13 repelling beads joined by 16 springs

Classical beads a to m move in three dimensions. Each of the springs ab, af, bc, bl, cd, de, dm, ef, fg, fk, gh, hi, hm, ij, jk, jl has the energy r²/2, and each of the 78 pairs of beads adds 1/r, r being their distance. Springs can cross. Enclose the lowest energy E₀.

Bounds are rounded outwards (lower ones down, upper ones up), the best c down, and energies in other dimensions up. Gaps come from the printed bounds.

For any w > 0, 1/r ≥ m(w) − wr²/2 with m = (3/2)w^(1/3), and equality at w = 1/r³. Giving each pair a weight w leaves Σ m(w) plus a quadratic form in the positions, with the matrix Ω = L − L(w), where L is the springs' graph Laplacian and L(w) that of the weights. So Ω ⪰ 0 proves E₀ ≥ Σ m(w).

Equal weights. The degrees are 2, 3, 2, 3, 2, 4, 2, 3, 2, 3, 2, 2, 2, and det(λ − L) = λ(λ − 2)³(λ² − 5λ + 3)²(λ² − 5λ + 5)(λ³ − 11λ² + 35λ − 26). Its lowest nonzero root, 0.6972, must cover the eigenvalue 13w of L(w), so w = 0.05363 (rounded down) and E₀ ≥ 44.12.

Paths. There are 16, 26, 24, 12 pairs at graph distances D = 1, 2, 3, 4. Try w = c/D³. By Cauchy–Schwarz a pair's r² is at most D times the sum of r² along a shortest path, so it loads each spring there by c/D², shared equally among such paths. The loads, divided by c, are
af ef fg fk: 1 + 4/4 + 5/9 + 3/16 = 2.7431
bc bl cd dm hi hm ij jl: 1 + 3/4 + (9/2)/9 + (10/3)/16 = 2.4583
ab de gh jk: 1 + 3/4 + 4/9 + (7/3)/16 = 2.3403
Loads up to 1 keep Ω ⪰ 0, so c ≈ 0.3646. The unrounded c gives m ≈ 1.0716, 0.5358, 0.3572, 0.2679 and E₀ ≥ 42.86. Testing Ω directly allows c = 0.5133, for 48.04.

Free weights. E is convex in the Gram matrix of the beads, so its minimum in 12 dimensions is easy to find, and its unrounded distances give the best w, here rounded down.
pairs | D | r | w | m
ab de gh jk | 1 | 1.359 | 0.398 | 1.103364
af ef fg fk | 1 | 1.497 | 0.298 | 1.001913
bc bl cd dm hi hm ij jl | 1 | 1.460 | 0.321 | 1.027053
ac al ce em gi gm ik kl | 2 | 2.167 | 0.0983 | 0.692270
ae ak eg gk | 2 | 2.074 | 0.112 | 0.723043
ag ek | 2 | 2.933 | 0.0396 | 0.511277
bd bj dh hj | 2 | 2.544 | 0.0607 | 0.589505
bf df fh fj | 2 | 2.420 | 0.0705 | 0.619661
cl cm il im | 2 | 2.650 | 0.0537 | 0.565913
ad aj be bk dg eh gj hk | 3 | 2.669 | 0.0525 | 0.561665
ah bg dk ej | 3 | 3.521 | 0.0229 | 0.425961
bi bm ch cj di dl hl jm | 3 | 3.416 | 0.025 | 0.438603
cf fi fl fm | 3 | 2.748 | 0.0482 | 0.545892
ai am cg ck ei el gl km | 4 | 3.531 | 0.0227 | 0.424717
bh dj | 4 | 3.598 | 0.0214 | 0.416450
ci lm | 4 | 3.748 | 0.0189 | 0.399557
Ω has the diagonal 0.671, 1.569, 0.892, 1.569, 0.671, 2.333, 0.671, 1.569, 0.892, 1.569, 0.671, 0.892, 0.892, and exact elimination finds only the positive pivots 0.671, 1.03, 0.538, 0.828, 0.352, 0.652, 0.302, 0.636, 0.384, 0.01, 0.001, 0.0009. So E₀ ≥ 50.110. Weights of 14 digits (0.01 s) give 50.124988, and with the best of 150 descents in 3D,
50.124988 ≤ E₀ ≤ 50.124989.

Relative to the upper bound, the gap is 12% with equal weights, 14% with paths, 4.2% with the best c and under 0.0001% with free weights. The relaxed optimum spans 3 dimensions (numerically), with Σx² = 17.8, 17.8, 7.99 along its principal axes. The best energies found in 1D (77.2727) and in 2D (52.3405) obey the same bound.